A Delsarte–Yudin test of the harmonic frame {0, 1, 3, 12, 17} modulo 24 as a ground state of −r on ℂP⁴

N = 24 pure states of a system with 5 levels act as classical particles. Unit vectors x and y have the distance r = √(1 − |⟨x,y⟩|²). The energy E sums −r over all 276 pairs, and E₀ is its minimum. The candidate is the states with amplitudes ω^(ja)/√5, where ω = exp(2πi/24), a runs over 0, 1, 3, 12, 17, and j = 0, …, 23.

Bounds are rounded outwards (lower ones down, upper ones up). Unlike other decimals, differences from a bound (also as percentages) use its printed value.

Among the a, the differences 1, 2, …, 12 modulo 24 occur 1, 1, 1, 0, 1, 0, 1, 1, 1, 1, 1, 2 times. So |Σ ω^(ja)|² = 2, 8, 5, 4, 2, 5, 2, 4, 5, 8, 2, 1 for j = 1, …, 12, and dividing by 25 gives the squared overlaps.

With t = |⟨x,y⟩|², a pair has f(t) = −(1 − t)^(1/2). The zonal polynomials of ℂP⁴ are P₁ = (5t − 1)/4, P₂ = (21t² − 12t + 1)/10, P₃ = (84t³ − 84t² + 21t − 1)/20, … Decimals are calculated from unrounded values, and then rounded.
t | partners n | f | P₁ | P₂ | P₃
1/25 | 1 | −0.9797959 | −1/5 | 173/3125 | −1129/78125
2/25 | 8 | −0.9591663 | −3/20 | 109/6250 | 2897/312500
4/25 | 4 | −0.9165151 | −1/20 | −239/6250 | 8651/312500
1/5 | 6 | −0.8944272 | 0 | −7/125 | 16/625
8/25 | 4 | −0.8246211 | 3/20 | −431/6250 | −2017/312500
So E/N = ½ Σ n f = −10.49212. The candidate's structure factors S_k = 1 + Σ n P_k are S₁ = 0, S₂ = 1344/3125, S₃ = 101424/78125, so it's a 1-design. Any configuration's S_k are sums of squares, and for h = Σ c_k P_k,
2E/N = 24c₀ − h(1) + Σ n (f − h) + Σ_(k≥1) c_k S_k.
A bound needs h ≤ f and c₁, c₂, … ≥ 0.

With S₁ = 0 the 23 partners have the mean t = 19/115, so Jensen's inequality suggests a tangent nearby. At t = 1/6, f = −0.9128709 and f′ = 0.5477226, so the tangent is h = −0.8946135 + 0.438178 P₁. The slack f − h = (t − 1/6)² f⁽²⁾(ξ)/2 is nonnegative, like every derivative of f. Hence E₀/N ≥ (24c₀ − h(1))/2 ≈ (24 × (−0.8946135) − (−0.4564355))/2, and
−10.5072 ≤ E₀/N ≤ −10.4921.

These bounds differ by 0.0151, which is 5.6% of the 0.270 saved over random positions. Of the slack, 8.2% comes from t = 1/25, 31.2% from t = 2/25, 0.1% from t = 4/25, 3.7% from t = 1/5 and 56.8% from t = 8/25. The candidate is not a ground state: numerical descent reaches a verified E/N ≤ −10.5065, which is below the candidate's E/N by 0.0144, or 95% of the gap. So −10.5072 ≤ E₀/N ≤ −10.5065.